Two-sided bounds for a Dirac particle in the exponential well

In the continuum in two dimensions (ħ = c = 1, unit mass), the radial Dirac equations are G′ + κG/r = (1 + E − V)F and F′ − κF/r = (1 − E + V)G, with V = −0.4e^(−0.05r). Bound the lowest level above −1 for κ = −1/2, κ = −3/2 and κ = 1/2. Errors are relative to the binding energy 1 − E.

Bounds are rounded outwards (lower ones down, upper ones up). Errors come from the printed numbers.

Eliminating F shows that Q = ∫[(G′ + κG/r)²/(1 + E − V) + (1 − E + V)G²] dr vanishes on an eigenfunction. Its denominator is positive for E > −1, as V ≤ 0. Completing the square with any guess y(r) for −F/G gives Q ≥ ∫(1 + y²)(L − E)G² dr, where L = V + (1 − y² + y′ − 2κy/r)/(1 + y²). So E ≥ inf L. Since Q falls as E rises, any G with Q < 0 at a trial energy under 1 puts a level below it (Talman's minimax). Averages are taken in G². From a simple start, and with coefficients from convex optimization, each step adds the term that does best and can be rounded and proved in interval arithmetic, with near ties going to the shorter formula. A few of the others, picked by rank, are compared with it, using unrounded and uncertified optima. The tables give L at a few radii, the lower bound's error, and the time to round and prove it. Errors are measured from the middle of a validated node count's interval.

Take κ = −1/2.
1. With y = 0.1, L = V + (0.99 + 0.1/r)/1.01 ≥ 0.666, tightest at r ≈ 2.4.
2. Adding r/(10 + r) removes 97% of the error. That gain would be 98% as large with e^(−0.2r) and 39% with 1/(1 + r). With y = 0.006 + 0.4196r/(10 + r), y′ + y/r = 0.006/r + 0.4196(20 + r)/(10 + r)² and L ≥ 0.69327, tightest at r ≈ 2.8 and ∞.
3. Adding r/(2 + r) removes 57% of the error. That gain would be 95% as large with 1/(5 + r) and 57% with 1/(0.5 + r). With y = 0.0004 + 0.415r/(10 + r) + 0.0098r/(2 + r), y′ + y/r = 0.0004/r + 0.415(20 + r)/(10 + r)² + 0.0098(4 + r)/(2 + r)² and L ≥ 0.69376, tightest at r ≈ 0.75, 4.0 and ∞.
4. Adding e^(−0.1r) removes 59% of the error. That gain would be 51% as large with r/√(100 + r²) and 5.0% with r/(100 + r²). With y = 0.15 + 0.212r/(10 + r) + 0.0244r/(2 + r) − 0.14994e^(−0.1r), y′ + y/r = 0.15/r + 0.212(20 + r)/(10 + r)² + 0.0244(4 + r)/(2 + r)² + 0.014994(r − 10)e^(−0.1r)/r and L ≥ 0.69398, tightest at r ≈ 1.6 and 5.4.
A node count gives 0.6941337 < E < 0.6941338.
step | L(0.4) | L(1.6) | L(3.3) | L(5.8) | L(10) | error | time
1 | 0.836 | 0.673 | 0.671 | 0.698 | 0.747 | 9.2% | 10 ms
2 | 0.70104 | 0.69344 | 0.69329 | 0.69405 | 0.69904 | 0.28% | 0.1 s
3 | 0.69400 | 0.69393 | 0.69381 | 0.69418 | 0.69887 | 0.12% | 0.2 s
4 | 0.69511 | 0.69399 | 0.69408 | 0.69400 | 0.69584 | 0.050% | 0.3 s
G = √r e^(−0.25r) has ⟨V⟩ = −40/121 ≈ −0.330579 and ⟨0.25²/(1.7003 − V)⟩ ≈ 0.030789, whose sum is below −0.2997, so E ≤ 0.7003 (2.0%). G = √r e^(−0.569√(r² + 64)) has ⟨V⟩ ≈ −0.33509998 and ⟨(0.569r/√(64 + r²))²/(1.694192 − V)⟩ ≈ 0.02929179, whose sum is below −0.305808, so E ≤ 0.694192 (0.019%). The Schrödinger equation gives about 0.6942024, rest mass included, which these bounds exclude even without the node count.

Take κ = −3/2.
1. With y = 0.14, L = V + (0.9804 + 0.42/r)/1.0196 ≥ 0.732, tightest at r ≈ 5.2.
2. Adding e^(−0.1r) removes 98% of the error. That gain would be 98% as large with r e^(−0.05r). With y = 0.307 − 0.2958e^(−0.1r), y′ + 3y/r = 0.921/r + 0.02958(r − 30)e^(−0.1r)/r and L ≥ 0.74928, tightest at r ≈ 3.4 and 8.3.
3. Adding r/√(4 + r²) removes 37% of the error. That gain would be 84% as large with e^(−r). With y = 0.292 − 0.2915e^(−0.1r) + 0.01284r/√(4 + r²), y′ + 3y/r = 0.876/r + 0.02915(r − 30)e^(−0.1r)/r + 0.01284(16 + 3r²)/(4 + r²)^(3/2) and L ≥ 0.74938, tightest at r ≈ 3.2 and 7.5.
A node count gives 0.7495481 < E < 0.7495482.
step | L(2) | L(3.7) | L(6) | L(8.8) | L(10) | error | time
1 | 0.806 | 0.740 | 0.734 | 0.751 | 0.760 | 7.0% | 10 ms
2 | 0.75064 | 0.74930 | 0.74943 | 0.74931 | 0.74948 | 0.11% | 0.1 s
3 | 0.74960 | 0.74941 | 0.74943 | 0.74948 | 0.74977 | 0.067% | 0.2 s
G = r^(3/2) e^(−0.3r) has ⟨V⟩ = −41472/142805 ≈ −0.290410 and ⟨0.3²/(1.7537 − V)⟩ ≈ 0.044051, whose sum is below −0.2463, so E ≤ 0.7537 (1.7%). G = r^(3/2) e^(−0.573√(r² + 100)) has ⟨V⟩ ≈ −0.29515531 and ⟨(0.573r/√(100 + r²))²/(1.749585 − V)⟩ ≈ 0.04473985, whose sum is below −0.250415, so E ≤ 0.749585 (0.015%).

Take κ = 1/2.
1. With y = −0.93/r + 0.13, y′ − y/r = 1.86/r² − 0.13/r and L ≥ 0.73, tightest at r ≈ 5.1.
2. Adding e^(−0.1r) removes 99% of the error. That gain would be 98% as large with r e^(−0.05r). With y = −0.931/r + 0.301 − 0.296e^(−0.1r), y′ − y/r = 1.862/r² − 0.301/r + 0.0296(10 + r)e^(−0.1r)/r and L ≥ 0.74788, tightest at r ≈ 3.5 and 8.0.
3. Adding e^(−r) removes 45% of the error. That gain would be 75% as large with r/√(4 + r²). With y = −0.92/r + 0.302 − 0.3015e^(−0.1r) − 0.0306e^(−r), y′ − y/r = 1.84/r² − 0.302/r + 0.03015(10 + r)e^(−0.1r)/r + 0.0306(1 + r)e^(−r)/r and L ≥ 0.748, tightest at r ≈ 3.7 and 8.1.
A node count gives 0.7481479 < E < 0.7481480.
step | L(1) | L(3.5) | L(5.9) | L(8.7) | L(10) | error | time
1 | 0.894 | 0.741 | 0.732 | 0.750 | 0.760 | 7.2% | 0.1 s
2 | 0.75428 | 0.74789 | 0.74799 | 0.74792 | 0.74817 | 0.11% | 0.2 s
3 | 0.74806 | 0.74801 | 0.74808 | 0.74803 | 0.74823 | 0.059% | 0.3 s
G = r^(3/2) e^(−0.31r) has ⟨V⟩ ≈ −0.293310 and ⟨(2/r − 0.31)²/(1.7522 − V)⟩ ≈ 0.045479, whose sum is below −0.2478, so E ≤ 0.7522 (1.6%). G = r^(3/2) e^(−0.58√(r² + 100)) has ⟨V⟩ ≈ −0.29579686 and ⟨(2/r − 0.58r/√(100 + r²))²/(1.748198 − V)⟩ ≈ 0.04399427, whose sum is below −0.251802, so E ≤ 0.748198 (0.020%).

Without the node counts, the best bounds above put E(−3/2) − E(−1/2) between 0.05518 and 0.05561, and E(1/2) − E(−3/2) between −0.00159 and −0.00118, which fixes the sign of this spin–orbit splitting.